Choosing moments to bound the energy of an acyclic C₁₄H₁₆ hydrocarbon in the Hubbard model

The molecule is C₁₄H₁₆, with the SMILES C=CC(C=C)=CC=CC=C(C=C)C=C. Its 14 carbons, numbered in that order, have one π orbital each, and the 13 bonds are 1–2–3–4–5, 6–7–…–12, 13–14, 3–6 and 10–13. The Hamiltonian is H = −t Σ hᵢⱼ + U Σ nᵢ↑nᵢ↓, where hᵢⱼ = Σσ (c†ᵢσ cⱼσ + h.c.) hops along a bond. Here t = 1 and U = 3, so energies are in units of t.

E₀ is the lowest energy of this finite lattice model with 14 π electrons. Which of nine families of constraints raise a lower bound on it most cheaply?

Bounds are rounded outwards (lower ones down, upper ones up), and in the table of candidates, shares between 1.5% and 2% are rounded down. Unless stated otherwise, gaps and percentages come from the printed numbers.

The Hückel levels are ±2.091, ±1.974, ±1.443, ±1 (twice), ±0.776 and ±0.216, so 14 free electrons close a shell below a gap of 0.432, at a total of −17.00. With the interaction, the best determinant found, which breaks spin symmetry with |n↑ − n↓| up to 0.77, gives E₀ ≤ −7.696, and a matrix-product state of bond dimension 200 gives E₀ ≤ −9.177. Their difference, 1.481, serves as the correlation energy.

A ground state makes the matrix ⟨A†B⟩ positive semidefinite for A, B in any list of operators, and has ⟨A†(Σnᵢ − 14)⟩ = 0, so the least ⟨H⟩ under these conditions is a lower bound. The first list has 1, cᵢσ, nᵢ, nᵢ↑nᵢ↓, cᵢ↑cᵢ↓, the spins Sᵢ and their adjoints. Averaging over spin rotations, particle–hole conjugation and the eight permutations of the atoms that preserve H leaves 133 unknown moments, and the bound is −17.001, which up to rounding is no better than dropping the interaction. No state has the optimal moments found. They make atom 2 empty, single and double with probabilities p₀ = 0.000, p₁ = 1.000 and p₂ = 0.000, for which Cauchy–Schwarz limits √(⟨h₁₂⟩² + ⟨h₂₃⟩²) to √(8p₁)(√p₀ + √p₂) = 0.00, yet they have √(1.756² + 0.900²) = 1.97.

At atom 3 the equations of motion are
  [c₃↑, H] = −c₂↑ − c₄↑ − c₆↑ + 3n₃↓c₃↑,
  [n₃↓c₃↑, H] = 3n₃↓c₃↑ − (n₃↓c₂↑ − S⁻₃c₂↓ + c†₂↓c₃↑c₃↓) − (n₃↓c₄↑ − S⁻₃c₄↓ + c†₄↓c₃↑c₃↓) − (n₃↓c₆↑ − S⁻₃c₆↓ + c†₆↓c₃↑c₃↓).
They suggest some of these nine candidates, each taken together with adjoints, spin-rotated images and i ↔ j:
- Hubbard operators: nᵢ↓cᵢ↑ on the 14 atoms
- bond hops: c†ᵢσ cⱼσ′ on the 13 bonds
- spin-dressed electrons: Sᶻᵢcⱼ↑ + S⁻ᵢcⱼ↓ on the 13 bonds
- charge-dressed electrons: nᵢcⱼ↑ on the 13 bonds
- spin twists: Sᵢ×Sⱼ on the 13 bonds
- spin-dressed Hubbard operators: Sᶻᵢ(nⱼ↓ − ½)cⱼ↑ + S⁻ᵢ(nⱼ↑ − ½)cⱼ↓ on the 13 bonds
- distant spin dressings: Sᶻᵢcₖ↑ + S⁻ᵢcₖ↓ on the 14 pairs i, k two bonds apart
- three-site operators: the spin-½ parts of c†cc, one factor per atom, on the 14 connected triples
- three-site density matrices: ρ ⪰ 0 on the 14 connected triples

Each round tries every candidate left. The table gives the share of the remaining gap that it closes, and in brackets the moments that it adds. Of those that close at least 2% and a third of the round's largest share, the best per added moment is kept. A row ends when its family is kept. We stop after six rounds. Figures for sets whose bounds aren't printed use unrounded values.

candidate | round 1 | round 2 | round 3 | round 4 | round 5 | round 6
Hubbard operators | 88% (38)
bond hops | 88% (127) | 7% (127) | 15% (122) | 6% (103) | 0% (103) | 3% (103)
spin-dressed electrons | 0% (85) | 53% (120)
charge-dressed electrons | 65% (85) | 18% (120) | 7% (182) | 11% (159) | 8% (221) | 13% (276)
spin twists | 0% (23) | 0% (23) | 12% (23) | 0% (18) | 0% (18) | 1.5% (18)
spin-dressed Hubbard operators | 0% (94) | 27% (120) | 26% (178) | 27% (159)
distant spin dressings | 0% (88) | 30% (129) | 38% (202) | 18% (193) | 28% (248)
three-site operators | 0% (442) | 16% (547) | 40% (750) | 24% (713) | 29% (925) | 35% (1095)
three-site density matrices | 81% (172) | 30% (158) | 29% (135)

round | added | moments | largest block | seconds for the kept set | E₀ ≥ | gap/correlation energy
1 | Hubbard operators | 171 | 10 | 0.1 | −10.139 | 65%
2 | spin-dressed electrons | 291 | 19 | 0.1 | −9.625 | 30%
3 | three-site density matrices | 426 | 19 | 0.4 | −9.496 | 22%
4 | spin-dressed Hubbard operators | 585 | 28 | 0.6 | −9.410 | 16%
5 | distant spin dressings | 833 | 37 | 1.0 | −9.345 | 11%
6 | charge-dressed electrons | 1109 | 46 | 2.1 | −9.323 | 9.9%

The spin-dressed electrons work together with the Hubbard operators: they raise the bound by under 0.001 in round 1, but by 0.514 in round 2. Once the Hubbard operators are in, the gain from bond hops falls from 6.868 to 0.067. Leaving one family out of the final set multiplies its gap by 2.4 (Hubbard operators), 1.78 (spin-dressed electrons), 1.25 (three-site density matrices), 1.56 (spin-dressed Hubbard operators), 1.47 (distant spin dressings) and 1.15 (charge-dressed electrons).

Here are some uncertified moments of the optima found, beside the symmetry-averaged trial state's. Spin correlations are left out where the energy needn't fix them yet.

moment | round 1 | round 2 | round 6 | trial state
⟨n₁↑n₁↓⟩ | 0.081 | 0.091 | 0.098 | 0.101
⟨n₂↑n₂↓⟩ | 0.120 | 0.126 | 0.129 | 0.129
⟨n₃↑n₃↓⟩ | 0.125 | 0.138 | 0.150 | 0.150
⟨n₆↑n₆↓⟩ | 0.107 | 0.121 | 0.131 | 0.135
⟨n₇↑n₇↓⟩ | 0.112 | 0.123 | 0.132 | 0.135
⟨h₁₂⟩ | 1.388 | 1.399 | 1.418 | 1.457
⟨h₂₃⟩ | 0.919 | 0.869 | 0.831 | 0.776
⟨h₃₆⟩ | 1.007 | 1.066 | 1.129 | 1.181
⟨h₆₇⟩ | 1.145 | 1.100 | 1.047 | 0.971
⟨h₇₈⟩ | 1.091 | 1.118 | 1.174 | 1.223
⟨S₁·S₂⟩ | – | −0.481 | −0.473 | −0.492
⟨S₂·S₃⟩ | – | −0.224 | −0.167 | −0.136
⟨S₃·S₆⟩ | – | −0.320 | −0.307 | −0.313
⟨S₆·S₇⟩ | – | −0.329 | −0.269 | −0.218
⟨S₇·S₈⟩ | – | −0.343 | −0.334 | −0.341

With the multipliers checked in interval arithmetic, the families kept give −9.323 ≤ E₀ ≤ −9.177. For other values of U, here is the bracket with the first list and Hubbard operators, and the share of it that one more family closes.

U | 1 | 2 | 4 | 8 | 16
E₀ ≤ | −13.801 | −11.202 | −7.644 | −4.372 | −2.278
E₀ ≥ | −14.036 | −11.835 | −8.808 | −5.598 | −3.107
bond hops | 0% | 4% | 8% | 6% | 3%
spin-dressed electrons | 53% | 54% | 53% | 55% | 58%
charge-dressed electrons | 22% | 19% | 18% | 19% | 17%
spin twists | 0% | 0% | 0% | 0% | 0%
spin-dressed Hubbard operators | 24% | 25% | 32% | 53% | 62%
distant spin dressings | 40% | 34% | 28% | 20% | 11%
three-site operators | 15% | 16% | 16% | 12% | 6%
three-site density matrices | 16% | 26% | 34% | 48% | 58%